Consistent marginals for a spin-½ chain with XIX, ZZ and Z terms

Each site n ∈ ℤ has a spin ½, with Pauli matrices Xₙ, Yₙ, Zₙ, and

H = Σₙ [XₙXₙ₊₂ − 0.5 ZₙZₙ₊₁ − Zₙ].

Bound the ground-state energy per site, e, by requiring a cluster's density matrix to look translation invariant.

Gaps and percentages come from the printed, rounded numbers, unless stated otherwise.

On sites 1…5, sharing each term equally among its copies gives

K = (1/3) (X₁X₃ + X₂X₄ + X₃X₅) − (1/8) (Z₁Z₂ + Z₂Z₃ + Z₃Z₄ + Z₄Z₅) − (1/5) (Z₁ + Z₂ + Z₃ + Z₄ + Z₅),

whose translates add up to H. The sectors of K begin at −1.71194 for even parity of the number of steps down from all spins up and −1.384 for odd. So e ≥ −1.7120 (bounds are verified and rounded outwards). Averaged over translations, the true state has the same reduced density matrix (marginal) on sites 1…4 and on 2…5, and minimizing ⟨K⟩ under that condition raises the bound to −1.6619. To see what matters, each row below requires one more operator to have the same mean on all its copies in the cluster. Each was picked for its gain and simplicity, from up to 13 tried at that step.

operator | copies' means in the previous optimal density matrix | e ≥ | part of the full gain so far | lost if only this row is dropped (from unrounded values)
ZₙZₙ₊₂ | 0.88, 1.00, 0.88 | −1.6862 | 51% | 56%
Zₙ | 0.920, 0.888, 0.858, 0.888, 0.920 | −1.6636 | 97% | 15%
ZₙZₙ₊₁ | 0.836, 0.807, 0.807, 0.836 | −1.6620 | 99.8% | 3%

The multipliers of these conditions add terms that cancel between translates. Rounded, they give the certificate

K′ = 0.34 X₁X₃ + 0.32 X₂X₄ + 0.34 X₃X₅ − 0.04 Z₁Z₂ − 0.21 Z₂Z₃ − 0.21 Z₃Z₄ − 0.04 Z₄Z₅ + 0.06 Z₁ − 0.26 Z₂ − 0.6 Z₃ − 0.26 Z₄ + 0.06 Z₅ − 0.16 Z₁Z₃ + 0.32 Z₂Z₄ − 0.16 Z₃Z₅.

The sectors of K′ begin at −1.6638 for even parity and −1.633 for odd. So e ≥ −1.6638. The last row's −1.6620 uses the multipliers before rounding, and the full −1.6619 uses all the conditions, in separate certificates.

On sites 1…7, equal shares give −1.6796, and equal marginals on 1…6 and on 2…7 give −1.6410.

operator | copies' means in the previous optimal density matrix | e ≥ | part of the full gain so far | lost if only this row is dropped (from unrounded values)
Zₙ | 0.914, 0.932, 0.857, 0.878, 0.857, 0.932, 0.914 | −1.6566 | 60% | 34%
XₙXₙ₊₂ | −0.38, −0.35, −0.26, −0.35, −0.38 | −1.6475 | 83% | 34%
ZₙZₙ₊₁ | 0.886, 0.826, 0.825, 0.825, 0.826, 0.886 | −1.6419 | 98% | 14%

Rounded, the multipliers of these conditions give

K″ = 0.245 X₁X₃ + 0.01 X₂X₄ + 0.49 X₃X₅ + 0.01 X₄X₆ + 0.245 X₅X₇ + 0.005 Z₁Z₂ − 0.155 Z₂Z₃ − 0.1 Z₃Z₄ − 0.1 Z₄Z₅ − 0.155 Z₅Z₆ + 0.005 Z₆Z₇ − 0.06 Z₁ + 0.125 Z₂ − 0.64 Z₃ + 0.15 Z₄ − 0.64 Z₅ + 0.125 Z₆ − 0.06 Z₇.

The sectors of K″ begin at −1.64252 for even parity and −1.641 for odd. So e ≥ −1.6426. The last row's −1.6419 uses the multipliers before rounding, and the full −1.6410 uses all the conditions, in separate certificates.

Matrix-product states of bond dimension χ give e ≤ −1.564 (χ = 2) and −1.630 (χ = 4 to 32). The best product state found has −1.500, so the correlation energy is about 0.130. The table's three lower bounds impose no condition, equal means for the terms of H, and equal marginals. The gap from the third to −1.630 is given relative to the correlation energy.

cluster | states | no condition | terms of H | marginals | gap | time
1, 2, 3 | 8 | −1.870 | −1.747 | −1.747 | 90% | 0.02 s
1…4 | 16 | −1.747 | −1.747 | −1.747 | 90% | 0.03 s
1…5 | 32 | −1.7120 | −1.665 | −1.6619 | 25% | 0.03 s
1…6 | 64 | −1.692 | −1.6619 | −1.6619 | 25% | 0.06 s
1…7 | 128 | −1.6796 | −1.6419 | −1.6410 | 8.5% | 0.6 s

Hence −1.6410 ≤ e ≤ −1.630. The lower bound comes from the marginals on sites 1…7, by a separate certificate that is not printed. On sites 1…7, operators outside H close 8% of the gap left at −1.6419.

uncertified mean | optimum on 5 spins | on 7 | trial state
XₙXₙ₊₂ | −0.365 | −0.316 | −0.274
ZₙZₙ₊₁ | 0.810 | 0.834 | 0.862
Zₙ | 0.892 | 0.908 | 0.926
ZₙZₙ₊₂ | 0.892 | 0.901 | 0.922

The optimum has entropy 0.30 bits on sites 1…5 but 0.60 on 1…4, a drop that no translation-invariant state can have. On 1…7 the drop is 0.27 bits.

With coefficient g on O = Zₙ, equal marginals within sites 1…6 and freshly optimized trial states with χ ≤ 16 give:

g | e ≥ | e ≤ | product state | gap | ⟨O⟩ at the optimum | in the trial state
−0.25 | −1.101 | −1.063 | −1.031 | 119% | 0.440 | 0.262
−0.5 | −1.249 | −1.189 | −1.125 | 94% | 0.716 | 0.792
−1 | −1.6619 | −1.630 | −1.500 | 25% | 0.892 | 0.926
−1.5 | −2.122 | −2.102 | −2.000 | 20% | 0.941 | 0.957
−2 | −2.599 | −2.584 | −2.500 | 18% | 0.962 | 0.971